The mixture A₂B₂C in a two-dimensional trap, with Gaussian forces

Two bosons A of mass 1, two bosons B of mass 2 and one particle C of mass 1 move in ℝ², each with p²/2m + ½mx² (ħ = ω = 1). A pair at distance r has V = −2 exp(−r²) for AA, V = −2 exp(−r²) for AB, V = −8 exp(−r²) for AC, V = 2 exp(−r²) for BB and V = 2 exp(−r²) for BC. E is the ground-state energy.

Bounds, including those on the pairs' levels, are rounded outwards (lower ones down, upper ones up). The gap and percentages come from the printed numbers.

The total mass is 2 + 4 + 1 = 7. Post's identity makes H − 1 a sum of pair terms ½wp² + ½kr² + V, with k = mm′/7 and w = (m + m′)²/(7mm′). Bazley's projection certifies their levels.
pair | number | k | w | √(wk) | first order | level ≥
AA | 1 | 1/7 | 4/7 | 0.2857 | 0.2857 − 0.6667 | −0.7422
AB | 4 | 2/7 | 9/14 | 0.4286 | 0.4286 − 0.8000 | −0.6384
AC | 2 | 1/7 | 4/7 | 0.2857 | 0.2857 − 2.6667 | −5.2522
BB | 1 | 4/7 | 4/7 | 0.5714 | 0.5714 + 1.0000 | 1.2972
BC | 2 | 2/7 | 9/14 | 0.4286 | 0.4286 + 0.8000 | 0.9258
So E ≥ 1 − 0.7422 − 4 × 0.6384 − 2 × 5.2522 + 1.2972 + 2 × 0.9258 = −9.6514.

The internal kinetic energy of A₂ and B₂ can be reshared, since any normalized mix of pᵢ − P/N, pⱼ − P′/N′ and two species' relative momentum is conjugate to r, with P and P′ their total momenta. A share s from N bosons of total mass M gives like pairs w = 4s/M, and n unlike pairs √w = Σ√(s(N − 1)²/Mn) + √((M + M′)²/7MM′n). A gives 0.226 (was 2/7) to AA, 0.218 (was 4/7) to AB and 0.556 (was 1/7) to AC; B gives 0.809 (was 2/7) to AB, 0.152 (was 4/7) to BB and 0.039 (was 1/7) to BC (0.64 s to optimize).
pair | w, rounded down | √(wk) | first order | level ≥
AA | 0.226 × 2 ≥ 0.45200 | 0.2541 | 0.2541 − 0.7197 | −0.8539
AB | [√(0.218 × 1/8) + √(0.809 × 1/16) + √(9/56)]² ≥ 0.62540 | 0.4227 | 0.4227 − 0.8066 | −0.6532
AC | [√(0.556 × 1/4) + √(9/28)]² ≥ 0.88317 | 0.3552 | 0.3552 − 2.2946 | −4.6735
BB | 0.152 × 1 ≥ 0.15200 | 0.2947 | 0.2947 + 1.3195 | 1.1040
BC | [√(0.039 × 1/8) + √(25/56)]² ≥ 0.54460 | 0.3945 | 0.3945 + 0.8401 | 0.8994
Now E ≥ 1 − 0.8539 − 4 × 0.6532 − 2 × 4.6735 + 1.1040 + 2 × 0.8994 = −8.9109.

From above take exp(−½Σar²), with a = 0.65 for AA, 0.56 for AB, 1.4 for AC, 0.23 for BB and 0.19 for BC. A pair has ⟨r²⟩ = R and ⟨exp(−r²)⟩ = (1 + R)^(−1), where R is its resistance in a network of conductances a. Modes within A have stiffness 2 × 0.65 + 2 × 0.56 + 1 × 1.4 = 3.82 and within B have stiffness 2 × 0.56 + 2 × 0.23 + 1 × 0.19 = 1.77. Energies are rounded up.
pair | R | (1/2)a(1/m + 1/m′) | (1/2)kR | ⟨V⟩ | all such pairs
AA | 2/3.82 ≈ 0.52356 | 0.6500 | 0.0374 | −1.3127 | −0.6253
AB | (1/2)/3.82 + (1/2)/1.77 + 1/2.5746 ≈ 0.8018 | 0.4200 | 0.1146 | −1.1100 | −2.3016
AC | (1/2)/3.82 + 1/3.125 ≈ 0.4509 | 1.4000 | 0.0323 | −5.5138 | −8.1630
BB | 2/1.77 ≈ 1.130 | 0.1150 | 0.3229 | 0.9390 | 1.3769
BC | (1/2)/1.77 + 1/1.6244 ≈ 0.8981 | 0.1425 | 0.1283 | 1.0537 | 2.6490
With the centre of mass, E ≤ −6.0640.

So −8.9109 ≤ E ≤ −6.0640. The gap 2.8469 is 14% of the trial state's Σ|⟨V⟩| = 19.8, and resharing closed 21% of Post's. Gaussians of the unrounded widths overshoot the reshared levels by totals of 0.0102 for AA, 0.1912 for AB, 0.3427 for AC, 0.2252 for BB and 1.1716 for BC, leaving 0.9060 for the trial state's extra kinetic energy and rounding. Attraction wins, as E is below the free 5. Without the trap this state has internal energy −8.203 or less, so some of the atoms bind by themselves.

Changing only AB gives:
V for AB | A's share to AB | Post | reshared | upper
2 exp(−r²) | 0.031 | −3.395 | −2.337 | 0.163
−exp(−r²) | 0.124 | −7.287 | −6.483 | −4.002
−4 exp(−r²) | 0.377 | −15.130 | −14.320 | −10.992